Consistent marginals for the spin-½ XXZ double comb

Each cell n ∈ ℤ has spins aₙ, bₙ and cₙ of length ½ (ħ = 1), and

H = Σₙ [bˣₙbˣₙ₊₁ + bʸₙbʸₙ₊₁ − 0.5 (bᶻₙbᶻₙ₊₁ + aˣₙbˣₙ + aʸₙbʸₙ + bˣₙcˣₙ + bʸₙcʸₙ) + 0.25 (aᶻₙbᶻₙ + bᶻₙcᶻₙ)].

Bound the ground-state energy per cell, e, by requiring a cluster's density matrix to look translation invariant.

Gaps and percentages come from the printed, rounded numbers, unless stated otherwise.

On the consecutive sites b₁, c₁, a₂, b₂, c₂, a₃, b₃ (written b₁…b₃), sharing each term equally among its copies gives

K = (1/2) (bˣ₁bˣ₂ + bʸ₁bʸ₂ + bˣ₂bˣ₃ + bʸ₂bʸ₃) − (1/4) (bᶻ₁bᶻ₂ + bᶻ₂bᶻ₃ + aˣ₂bˣ₂ + aʸ₂bʸ₂ + aˣ₃bˣ₃ + aʸ₃bʸ₃ + bˣ₁cˣ₁ + bʸ₁cʸ₁ + bˣ₂cˣ₂ + bʸ₂cʸ₂) + (1/8) (aᶻ₂bᶻ₂ + aᶻ₃bᶻ₃ + bᶻ₁cᶻ₁ + bᶻ₂cᶻ₂),

whose translates add up to H. The sectors of K begin at −0.64781 for total Sᶻ = ±½ (35 states), −0.539 for ±3/2 (21), −0.343 for ±5/2 (7) and 0 for ±7/2 (1). So e ≥ −0.6479 (bounds are verified and rounded outwards). Averaged over translations, the true state has the same reduced density matrix (marginal) on b₁…b₂ and b₂…b₃, and minimizing ⟨K⟩ under that condition raises the bound to −0.6072. To see what matters, each row below requires one more operator to have the same mean on all its copies in the cluster. Each was picked for its gain and simplicity, from up to 13 tried at that step.

operator | copies' means in the previous optimal density matrix | e ≥ | part of the full gain so far | lost if only this row is dropped (from unrounded values)
aᶻₙbᶻₙ | −0.09, −0.18 | −0.6375 | 26% | 0.3%
bˣₙcˣₙ + bʸₙcʸₙ | 0.43, 0.29 | −0.6216 | 65% | 63%
cˣₙbˣₙ₊₁ + cʸₙbʸₙ₊₁ | −0.196, −0.272 | −0.6163 | 78% | 20%
bˣₙaˣₙ₊₁ + bʸₙaʸₙ₊₁ | −0.273, −0.214 | −0.6131 | 86% | 13%
aˣₙbˣₙ + aʸₙbʸₙ | 0.307, 0.338 | −0.6090 | 96% | 13%
cᶻₙbᶻₙ₊₁ | −0.022, −0.007 | −0.6084 | 97% | 3%
bᶻₙaᶻₙ₊₁ | −0.002, −0.022 | −0.6073 | 99.8% | 3%

The multipliers of these conditions add terms that cancel between translates. Rounded, they give the certificate

K′ = 0.5 (bˣ₁bˣ₂ + bʸ₁bʸ₂) + 0.5 (bˣ₂bˣ₃ + bʸ₂bʸ₃) − 0.25 bᶻ₁bᶻ₂ − 0.25 bᶻ₂bᶻ₃ − 0.55 (aˣ₂bˣ₂ + aʸ₂bʸ₂) + 0.05 (aˣ₃bˣ₃ + aʸ₃bʸ₃) + 0.05 (bˣ₁cˣ₁ + bʸ₁cʸ₁) − 0.55 (bˣ₂cˣ₂ + bʸ₂cʸ₂) + 0.15 aᶻ₂bᶻ₂ + 0.1 aᶻ₃bᶻ₃ + 0.125 bᶻ₁cᶻ₁ + 0.125 bᶻ₂cᶻ₂ + 0.25 (cˣ₁bˣ₂ + cʸ₁bʸ₂) − 0.25 (cˣ₂bˣ₃ + cʸ₂bʸ₃) − 0.2 (bˣ₁aˣ₂ + bʸ₁aʸ₂) + 0.2 (bˣ₂aˣ₃ + bʸ₂aʸ₃) − 0.1 cᶻ₁bᶻ₂ + 0.1 cᶻ₂bᶻ₃ + 0.1 bᶻ₁aᶻ₂ − 0.1 bᶻ₂aᶻ₃.

The sectors of K′ begin at −0.60765 for total Sᶻ = ±½, −0.555 for ±3/2, −0.433 for ±5/2 and 0 for ±7/2. So e ≥ −0.6077. The last row's −0.6073 uses the multipliers before rounding, and the full −0.6072 uses all the conditions, in separate certificates.

Matrix-product states of bond dimension χ give e ≤ −0.573 (χ = 2), −0.578 (χ = 4) and −0.579 (χ = 8 to 32). The best product state found has −0.5000, so the correlation energy is about 0.0790. The table's three lower bounds impose no condition, equal means for the terms of H, and equal marginals. The gap from the third to −0.579 is given relative to the correlation energy.

best cluster tried of each length | states | no condition | terms of H | marginals | gap | time
b₁…b₂ | 16 | −0.75 | −0.75 | −0.75 | 216% | 0.03 s
a₁…b₂ | 32 | −0.654 | −0.643 | −0.643 | 81% | 0.05 s
a₁…c₂ | 64 | −0.624 | −0.624 | −0.624 | 57% | 0.07 s
b₁…b₃ | 128 | −0.6479 | −0.620 | −0.6072 | 36% | 0.1 s
a₁…b₃ | 256 | −0.622 | −0.607 | −0.601 | 28% | 0.3 s
a₁…c₃ | 512 | −0.600 | −0.597 | −0.59301 | 18% | 0.8 s
a₁…a₄ | 1024 | −0.600 | −0.597 | −0.591 | 15% | 7 s

Hence −0.591 ≤ e ≤ −0.579. The lower bound comes from the marginals on a₁…a₄, by a separate certificate that is not printed. On a₁…a₄, operators outside H close 33% of the gap left at −0.597.

uncertified mean (a selection) | optimum on 7 spins | on 10 | trial state
bˣₙbˣₙ₊₁ + bʸₙbʸₙ₊₁ | −0.249 | −0.245 | −0.229
bᶻₙbᶻₙ₊₁ | −0.017 | −0.023 | −0.018
aˣₙbˣₙ + aʸₙbʸₙ | 0.323 | 0.316 | 0.320
bˣₙcˣₙ + bʸₙcʸₙ | 0.323 | 0.320 | 0.320
aᶻₙbᶻₙ | −0.087 | −0.076 | −0.080
bᶻₙcᶻₙ | −0.087 | −0.079 | −0.080
cˣₙbˣₙ₊₁ + cʸₙbʸₙ₊₁ | −0.242 | −0.244 | −0.230
bˣₙaˣₙ₊₁ + bʸₙaʸₙ₊₁ | −0.242 | −0.244 | −0.230

The optimum has entropy 1.00 bits on b₁…b₃ but 1.79 on b₁…b₂, a drop that no translation-invariant state can have. On a₁…a₄ the drop is 1.1 bits.

With coefficient g on O = aᶻₙbᶻₙ + bᶻₙcᶻₙ, equal marginals within a₁…c₃ and freshly optimized trial states with χ ≤ 16 give:

g | e ≥ | e ≤ | product state | gap | ⟨O⟩ at the optimum | in the trial state
0.125 | −0.575 | −0.561 | −0.500 | 23% | −0.136 | −0.136
0.25 | −0.59301 | −0.579 | −0.5000 | 18% | −0.157 | −0.160
0.375 | −0.615 | −0.601 | −0.500 | 14% | −0.179 | −0.184
0.5 | −0.638 | −0.625 | −0.500 | 10% | −0.203 | −0.210
0.75 | −0.6949 | −0.6852 | −0.5062 | 5.4% | −0.253 | −0.268